Barta's bound for the XXZ model on a 12-site fragment of the face-centred cubic lattice

For 12 spins 1/2, H = Σ (−SᵢˣSⱼˣ − SᵢʸSⱼʸ − 0.5 SᵢᶻSⱼᶻ) over 24 bonds: the path 5–6–…–10, 1–2, 1–5, 1–6, 1–7, 2–3, 2–6, 2–7, 2–8, 3–4, 3–7, 3–8, 3–9, 4–8, 4–9, 4–10, 5–11, 6–11, 9–12, 10–12. Bound the lowest energy E with total Sᶻ = 0, and the step from E to the lowest energy with Sᶻ = 1.

Bounds are rounded outwards (lower ones down, upper ones up) unless marked “about”, and the stars' minima are rounded down. Errors and the step's range come from the printed bounds.

Every exchange element is −1/2, though the graph has odd loops, so E ≥ min Hψ/ψ for any ψ > 0 on the 924 configurations with 6 spins down. If a counts antiparallel bonds, ψ = 1 has Hψ/ψ = −3 − 0.25a. As a is at most 18 and averages 24×2×6×6/(12×11) = 144/11, −7.5 ≤ E ≤ −6.272.

Take ψ = tᵃ with t = 1.07. Exchanging an antiparallel bond's spins adds −½t^(the change in a) to the diagonal energy. The worst configuration at each a:
a | configurations | down spins of the worst | Hψ/ψ
18 | 4 | {1,3,6,8,10,11} | 1.5 − ½(2t⁻¹ + 6t⁻² + 6t⁻³ + 4t⁻⁴) ≥ −6.030
17 | 12 | {1,2,4,7,9,11} | 1.25 − ½(t + 4t⁻¹ + 7t⁻² + 3t⁻³ + 2t⁻⁴) ≥ −6.199
16 | 54 | {2,3,5,6,9,10} | 1 − ½(6 + 10t⁻¹) ≥ −6.673
15 | 152 | {2…6,10} | 0.75 − ½(3t + 7 + 5t⁻¹) ≥ −6.692
14 | 214 | {1…5,10} | 0.5 − ½(6t + 8) ≥ −6.710
13 | 196 | {1,2,4,6,10,11} | 0.25 − ½(4t² + 5t + 2 + 2t⁻¹) ≥ −6.650
12 | 136 | {1,4,5,6,9,10} | −½(4t³ + 4t² + 2t + 2t⁻¹) ≥ −6.745
11 | 52 | {2,3,7,8,9,11} | −0.25 − ½(4t³ + 3t² + 2t + 2t⁻¹) ≥ −6.423
10 | 46 | {3,4,5,8,9,11} | −0.5 − ½(4t⁴ + 4t³ + 2t²) ≥ −6.717
9 | 24 | {2,3,6,7,8,11} | −0.75 − ½(2t⁴ + 4t³ + t² + 2t) ≥ −6.154
8 | 20 | {1,2,3,4,7,8} | −1 − ½(4t⁴ + 2t³ + 2t) ≥ −5.917
7 | 12 | {1,2,3,6,7,8} | −1.25 − ½(2t⁴ + 4t³ + t²) ≥ −5.584
4 | 2 | {1,2,5,6,7,11} | −2 − ½(4t⁴) ≥ −4.622
So E ≥ −6.745. Raising t worsens the row a = 12, and lowering it a = 15. Numerically, those values of a hold 9.8% and 26% of the true state's weight.

For comparison, a star of d bonds with Sᶻ = m has its lowest level at −Δ/4 − ½√((d+1)²/4 + (Δ² − 1)m²) if |m| ≤ (d − 1)/2, where Δ = −0.5 is the zz coupling. Its polarized states, at Δd/4, lie higher. H is half the sum of the stars of 2, 3, 4 and 5 bonds around every site, with the minima 0.125 − ½√(1.5² − 0.75×0.5²), 0.125 − 4/4, 0.125 − ½√(2.5² − 0.75×0.5²) and 0.125 − 6/4, so E ≥ ½(−2×0.594 − 2×0.875 − 2×1.107 − 6×1.375) = −6.701.

The eigenvector certifies −6.40560 ≤ E ≤ −6.40559. Barta's and Rayleigh's bounds, each optimized, with parameters counted after symmetry and errors relative to that upper end:
  tᵃ (1 parameter): −6.695 (4.5%) and −6.363 (0.66%)
  a factor per bond (9 parameters): −6.619 (3.3%) and −6.380 (0.40%)
  + pairs at distance 2 (14 parameters): −6.443 (0.58%) and −6.40544 (0.0023%)
  + all pairs (21 parameters): −6.427 (0.33%) and −6.40555 (<0.001%)
Rayleigh's best t is about 1.096, and at its unrounded value Barta's bound is about −7.2.

With 5 spins down, such functions give [−6.327, −6.31356]. So by them alone the step lies between −6.327 + 6.40555 = 0.07855 and −6.31356 + 6.427 = 0.11344. That sector's eigenvector certifies [−6.31361, −6.31360], and the two eigenvectors narrow the difference to [0.09198, 0.092].